Extinction rate of an epidemic with a latent stage

Each site of an infinite chain is empty (0) or holds a particle (exposed, E, or infectious, I). Strings of adjacent sites change as follows:
I → 0 at rate 1
E → I at rate 2
I0 → IE and 0I → EI at rate 0.75 each
II → 00 at rate 1
Bound the gap α above the empty state: the supremum of the rates at which the mean particle number decays exponentially from every finite start.

Bounds are rounded outwards (lower ones down, upper ones up). The percentage width comes from the printed bounds.

Let [w] count the occurrences of a pattern w, with * for any site, and let a prime denote the expected rate of change. Empty sites can be eliminated, as in [E0] = [E] − [EE] − [EI]. Then
[E]′ = −2[E] + 1.5[I] − 0.75[EI] − 0.75[IE] − 1.5[II]
[I]′ = 2[E] − [I] − 2[II]
[EE]′ = −4[EE] + 0.75[E*I] − 0.75[EEI] − 0.75[EII] + 0.75[I*E] − 0.75[IEE] − 0.75[IIE]
[EI]′ = 0.75[I] + 2[EE] − 3.75[EI] − 0.75[II] − [EII] + 0.75[I*I] − 0.75[IEI] − 0.75[III]
[IE]′ = 0.75[I] + 2[EE] − 3.75[IE] − 0.75[II] + 0.75[I*I] − 0.75[IEI] − [IIE] − 0.75[III]
[II]′ = 2[EI] + 2[IE] − 3[II] − 2[III]

Lower bounds. These equations need not close. It is enough to find a combination F, at least a multiple of the particle number, with F′ ≤ −γF in every finite configuration; then α ≥ γ.
- F = 13[E] + 15[I] has F′ = 4[E] + 4.5[I] − 9.75[EI] − 9.75[IE] − 49.5[II]. On the configurations E, I, EE, EI, IE, II, −F′/F is −0.31, −0.30, −0.31, 0.04, 0.04, 1.35. In general −F′ + 0.31F = 0.03[E] + 0.15[I] + 9.75[EI] + 9.75[IE] + 49.5[II] ≥ 0, which does not show decay.
- F = 100[E] + 91[I] − 53[EE] − 51[EI] − 51[IE] − 53[II] = 47[E] + 38[I] + 51[0E] + 53[0I] + 2[E0] + 4[EI] has F′ = −18[E] − 17.5[I] + 8[EE] + 10.25[EI] + 10.25[IE] − 96.5[II] − 39.75[E*I] + 39.75[EEI] + 90.75[EII] − 39.75[I*E] − 76.5[I*I] + 39.75[IEE] + 76.5[IEI] + 90.75[IIE] + 182.5[III]. On the configurations E, I, EE, EI, IE, II, −F′/F is 0.18, 0.19, 0.19, 0.18, 0.18, 1.02. In general −F′ − 0.16F = 0.76[I] + 2[0E] + 2.09[0I] + 2.48[EE] + 0.09[I0] + 1.16[II] + 55[0II] + 39.75[E0I] + 4[EII] + 39.75[I0E] + 76.5[I0I] + 51[II0] ≥ 0, so α ≥ 0.16.

Upper bounds. Ending the process once its particles span more than 2 sites only speeds the decay. The shapes E, I, EE, EI, IE, II then have the generator G = [[−2,2,0,0,0,0], [0,−2.5,0,0.75,0.75,0], [0,0,−4,2,2,0], [1,0,0,−3.75,0,2], [1,0,0,0,−3.75,2], [0,2,0,0,0,−4.5]]. The vector f = (30, 16, 22, 17, 17, 9) has −Gf = (28, 14.5, 20, 15.75, 15.75, 8.5) ≤ 0.945f, so α ≤ 0.945. Widths 1, 2, 3, 5, 7 with f optimized give 2.00, 0.923, 0.582, 0.421, 0.382 (the last in 1 s).

An F with F′ ≥ −γF likewise gives α ≤ γ. Linear programs over the patterns up to each length, verified in integers, give:
length | α ≥ | α ≤ | seconds
1 | fails (≈ −0.30) | 3.00 | 0.2
2 | 0.186 | 0.911 | 0.2
3 | 0.334 | 0.558 | 0.3
4 | 0.358 | 0.440 | 0.7
5 | 0.364 | 0.400 | 6

So 0.364 ≤ α ≤ 0.382, a width of 4.7% of the upper bound. Of the lengths tried, 2 is the first to prove exponential extinction.